Weighted clusters for the SU(3) Heisenberg model on the frustrated bilayer square-octagon lattice, J = (1, 1, 1, 1, 1)

SU(3) spins, each with three colours, sit on the infinite frustrated bilayer square-octagon lattice. Its 2D cell has eight sites (A1 to A8), and A5(0,−1) is A5 shifted by (0,−1) cells. Each cell's 28 bonds form five symmetry classes:
class 1, J₁ = 1: A1–A2, A1–A8, A2–A5, A3–A4, A3–A7, A4–A6, A5–A8, A6–A7 (in a layer, making squares)
class 2, J₂ = 1: A1–A5(0,−1), A2–A8(−1,0), A3–A6(−1,0), A4–A7(0,1) (in a layer, making dimers)
class 3, J₃ = 1: A1–A7, A2–A3, A4–A5, A6–A8 (rungs, making dimers)
class 4, J₄ = 1: A1–A3, A1–A6, A2–A4, A2–A7, A3–A5, A4–A8, A5–A6, A7–A8 (diagonals between the layers, making squares)
class 5, J₅ = 1: A1–A4(0,−1), A2–A6(−1,0), A3–A8(−1,0), A5–A7(0,1) (diagonals between the layers, making dimers)
H = Σ J Pᵢⱼ counts each bond once. Pᵢⱼ swaps two sites' colours. Bound the ground-state energy per site, e.

Bounds are rounded outwards (lower ones down, upper ones up), and a tiny safety margin can shift even round values. Unless stated otherwise, gaps and percentages come from the printed numbers.

Let p₁, p₂, p₃, p₄, p₅ be the means of ⟨P⟩ over each class. Then e = p₁ + 0.5 p₂ + 0.5 p₃ + p₄ + 0.5 p₅. The contents of Young diagrams with at most three rows show 2p₂ + 2p₃ + 2p₅ ≥ −2 on a tetrahedron (A1, A7, A4(0,−1), A5(0,−1)), 2p₁ + 2p₃ + 2p₄ ≥ −2 on a tetrahedron (A1, A2, A3, A7) and 4p₁ + 2p₂ + p₃ + 4p₄ + 2p₅ ≥ −3 on a complete multipartite graph of 1 + 1 + 6 sites (A1, A7, A2, A3, A6, A8, A4(0,−1), A5(0,−1)). Multiplying by 0.05, 0.1 and 0.2 and summing gives e ≥ −0.9000.

Any state bounds e from above. These repeat a unit along the given cell vectors, perhaps with commuting or disjoint gates on top, so that interval arithmetic can evaluate them on the infinite lattice.
optimized unit | repeated by | e ≤
16 unentangled spins | (1,1) (1,−1) | 0.25 + 10⁻⁶
one 10-site and one 6-site cluster | (1,1) (1,−1) | −0.3368
one 10-site and one 6-site cluster joined by four 3-site gates | (1,1) (1,−1) | −0.3597

For Anderson's cluster bound, spread one cell's total couplings, 8 for p₁, 4 for p₂, 4 for p₃, 8 for p₄ and 4 for p₅, over the matching terms in a cluster, to make an operator W. Averaged over its symmetry copies, ⟨W⟩ = 8e in the ground state, so e ≥ λ/8 for its lowest eigenvalue λ. The weights can be tuned, and other terms added with weights that cancel over equivalent places, since neither changes that average. These are five of 38 clusters tried with tuned weights, each the best trade-off of bound and simplicity in its size range, except III, picked as a weaker contrast:
I, a class-1 bond with four of its ten neighbours: A1, A2, A3, A7, A5(0,−1), A8(−1,0)
II, a class-3 bond with its six neighbours: A1, A7, A4(0,−1), A5(0,−1), A2, A3, A6, A8
III, a class-5 bond with six of its ten neighbours: A1, A4(0,−1), A7, A5(0,−1), A2, A8, A3(0,−1), A6(0,−1)
IV, A1 with its seven neighbours and one further site: A1, A5(0,−1), A7, A4(0,−1), A2, A8, A5, A3, A6
V, A1 with its seven neighbours and three further sites: A1, A5(0,−1), A7, A4(0,−1), A2, A8, A5, A3, A6, A2(1,0), A8(−1,0)

The table has certified lower bounds on e, with the number of free weights in brackets. The gap is from a row's best bound to the best trial state's energy, relative to 1.5264, that state's depth below the infinite-temperature energy 7/6.
cluster | sites | bonds by class | equal weights | tuned weights | added pair terms | added three-site terms | gap | seconds
I | 6 | 2+2+2+2+2 | −1.1457 | −1.1457 (1) | none free | −1.1457 (2) | 51% | 0.3
II | 8 | 4+2+4+4+2 | −1.2501 | −0.7501 (2) | none free | −0.6191 (4) | 17% | 0.5
III | 8 | 4+2+2+4+2 | −1.2183 | −1.2183 (1) | none free | −1.2183 (2) | 56% | 0.4
IV | 9 | 6+2+4+6+2 | −1.3589 | −0.7501 (8) | −0.7501 (13) | −0.5881 (41) | 15% | 2
V | 11 | 6+4+4+6+4 | −1.0419 | −0.7081 (10) | −0.6802 (20) | not run | 21% | 11
On IV, tuned weights close 61% of the gap from −1.3589, added pair terms none and added three-site terms 16%. The 6 sites of I beat the 8 of III by 0.0726.

Number the sites of V from 1 to 11. Each row's terms share its weight evenly.
for | terms | equal weight | mean in a ground state of that W | tuned weight
p₁ | 1–5, 1–6 | 8/3 | −0.213 | 3.44
p₁ | 3–8, 3–9 | 8/3 | −0.213 | 3.43
p₁ | 5–7, 6–7 | 8/3 | −0.366 | 1.13
p₂ | 1–2 | 1 | −0.445 | 1.35
p₂ | 3–4 | 1 | −0.445 | 1.34
p₂ | 5–11, 6–10 | 2 | −0.084 | 1.31
p₃ | 1–3 | 1 | 1.000 | 2.51
p₃ | 2–4 | 1 | −1.000 | 0.44
p₃ | 5–8, 6–9 | 2 | −1.000 | 1.05
p₄ | 1–8, 1–9 | 8/3 | −0.213 | 3.44
p₄ | 3–5, 3–6 | 8/3 | −0.213 | 3.43
p₄ | 7–8, 7–9 | 8/3 | −0.366 | 1.13
p₅ | 1–4 | 1 | −0.445 | 1.35
p₅ | 2–3 | 1 | −0.445 | 1.34
p₅ | 8–11, 9–10 | 2 | −0.084 | 1.31
Equal weights let p₃ be −1.000 on 2–4 but 1.000 on the equivalent 1–3. Tuning gives these two terms the weights 0.44 and 2.5, and both means become 0.000 in a mixture of the tuned W's lowest states. For the Young diagrams [6,3,2], [5,3,3], [5,4,2], [6,4,1], [5,5,1], W's lowest levels are −5.6664, −5.6619, −5.5168, −5.5130, −5.4776, and no other sector goes below the least of them. With these rounded weights, interval Cholesky factorization proves W ≥ −5.6665, so e ≥ −0.7084. The table's −0.7081 comes from a separate certificate, with the weights tuned to seven decimals.

That optimum still tells apart operators that the lattice makes equivalent. Added terms equalize the sets (a), (b) and (c) in turn, each the best of up to four tried, using six of the ten further free weights.
set | added terms | mean just before its turn | weight
(a) | P on 1–10, 1–11 | 0.576 | −0.954
(a) | P on 2–5, 2–6 | 0.703 | 0.484
(a) | P on 4–8, 4–9 | 0.703 | 0.533
(a) | P on 7–10, 7–11 | 0.231 | −0.063
(b) | P on 2–8, 2–9 | 0.768 | 0.487
(b) | P on 3–10, 3–11 | 0.570 | −1.016
(b) | P on 4–5, 4–6 | 0.768 | 0.529
(c) | P on 4–7 | 0.118 | 0.109
(c) | P on 8–10, 9–11 | 0.017 | −0.109
The 15 earlier weights are now 3.422, 3.489, 1.089, 1.581, 1.635, 0.784, 3.043, 0.128, 0.829, 3.436, 3.486, 1.078, 1.609, 1.617, 0.774. With this rounding, W ≥ −5.4573, so e ≥ −0.6822, a gain of 0.0262. With unrounded weights, the three steps bring 31%, 66% and 3% of the gain. The table's −0.6802 comes from a separate certificate, with all 20 free weights tuned to seven decimals.

The best lower bound is the table's entry for IV with added three-site terms, whose certificate isn't printed. So −0.5881 ≤ e ≤ −0.3597, which is 0.6097 to 0.8381 below the unentangled state's 0.25. Diagonalizing 8 sites with periods (1,0) (0,1) gives an uncertified 0.0000, which the upper bound rules out for the infinite lattice.
uncertified mean | optimum of cluster IV | best trial state | difference × coefficient in e
p₁ | −0.2207 | −0.1397 | 0.0810
p₂ | −0.2268 | 0.0476 | 0.1372
p₃ | 0.1603 | −0.2566 | −0.2085
p₄ | −0.2207 | −0.1394 | 0.0813
p₅ | −0.2268 | 0.0476 | 0.1372
The last column adds up to 0.2282, which differs from cluster IV's gap of 0.2284 owing to rounding.

Retuning cluster II, without added terms, at other values of J₃ gives these bounds, beside some of its uncertified means:
J₃ | e ≥ | p₃
0.25 | −0.8751 | 1.00
0.5 | −0.7501 | 0.56
0.75 | −0.7501 | 0.00
1.25 | −0.7501 | 0.00
1.5 | −0.7501 | 0.00
2 | −0.7501 | −0.46
Used as a trial state at another J₃, the original ground state has energy e + (0.5 p₃)(J₃ − 1), which can't be below that row's bound. Since e ≤ −0.3597, J₃ = 2 gives p₃ ≥ (−0.7501 + 0.3597)/0.5 ≥ −0.781.